Barta's bound for the XY model on a pair of 6-rings joined by one bond

For 12 spins 1/2, H = Σ (SᵢˣSⱼˣ + SᵢʸSⱼʸ) over 13 bonds: 1–2, 1–6, 1–7, 2–3, 3–4, 4–5, 5–6, 7–8, 7–12, 8–9, 9–10, 10–11, 11–12. Bound the lowest energy E with total Sᶻ = 0, and the step from E to the lowest energy with Sᶻ = 1.

Bounds are rounded outwards (lower ones down, upper ones up) unless marked “about”, and the stars' minima are rounded down. Errors and the step's range come from the printed bounds.

Rotating the sublattice {1,3,5,8,10,12} by π about z (Marshall) makes every exchange element −1/2, so E ≥ min Hψ/ψ for any ψ > 0 on the 924 configurations with 6 spins down. If a counts antiparallel bonds, ψ = 1 has Hψ/ψ = −0.5a. As a is at most 13 and averages 13×2×6×6/(12×11) = 78/11, −6.5 ≤ E ≤ −3.545.

Take ψ = tᵃ with t = 1.2. Exchanging an antiparallel bond's spins adds −½t^(the change in a) to the diagonal energy. The worst configuration at each a:
a | configurations | down spins of the worst | Hψ/ψ
13 | 2 | {2,4,6,7,9,11} | −½(8t⁻² + 4t⁻³ + t⁻⁴) ≥ −4.177
12 | 2 | {1,3,5,7,9,11} | −½(4t⁻¹ + 8t⁻²) ≥ −4.445
11 | 24 | {2,4,6,7,8,11} | −½(t² + 1 + t⁻¹ + 6t⁻² + 2t⁻³) ≥ −4.299
10 | 24 | {1,3,5,7,9,10} | −½(t² + t + 1 + 3t⁻¹ + 4t⁻²) ≥ −4.459
9 | 174 | {2,4,5,7,8,11} | −½(2t² + 3 + 2t⁻¹ + 2t⁻²) ≥ −4.468
8 | 156 | {1,3,4,7,9,10} | −½(2t² + 2t + 2 + 2t⁻¹) ≥ −4.474
7 | 192 | {1,2,4,6,9,10} | −½(t⁴ + 2t² + 2 + 2t⁻²) ≥ −4.172
6 | 168 | {1,3,4,7,8,9} | −½(t³ + 2t² + t + 1 + t⁻¹) ≥ −3.821
5 | 110 | {1,2,3,6,9,10} | −½(t⁴ + 4t²) ≥ −3.917
4 | 70 | {1,2,3,4,7,8} | −½(2t³ + 2t²) ≥ −3.168
1 | 2 | {1…6} | −½(t⁴) ≥ −1.037
So E ≥ −4.474. Raising t worsens the row a = 8, and lowering it a = 10. Numerically, those values of a hold 21% and 13% of the true state's weight.

For comparison, a star of d bonds with Sᶻ = m has its lowest level at −Δ/4 − ½√((d+1)²/4 + (Δ² − 1)m²) if |m| ≤ (d − 1)/2, where Δ = 0 is the zz coupling. Its polarized states, at Δd/4, lie higher. H is the sum of the stars of 2 and 3 bonds around {1,3,5,8,10,12}, with the minima −½√(1.5² − 1×0.5²) and −4/4, so E ≥ −5×0.708 − 1 = −4.54.

The eigenvector certifies −4.11953 ≤ E ≤ −4.11952. Barta's and Rayleigh's bounds, each optimized, with parameters counted after symmetry and errors relative to that upper end:
  tᵃ (1 parameter): −4.466 (8.4%) and −3.976 (3.5%)
  a factor per bond (4 parameters): −4.438 (7.7%) and −3.997 (3.0%)
  + pairs at distance 2 (9 parameters): −4.252 (3.2%) and −4.061 (1.4%)
  + all pairs (15 parameters): −4.175 (1.3%) and −4.1184 (0.027%)
Rayleigh's best t is about 1.298, and at its unrounded value Barta's bound is about −4.8.

With 5 spins down, such functions give [−4.002, −3.9471]. So by them alone the step lies between −4.002 + 4.1184 = 0.1164 and −3.9471 + 4.175 = 0.2279. That sector's eigenvector certifies [−3.94875, −3.94874], and the two eigenvectors narrow the difference to [0.17077, 0.17079].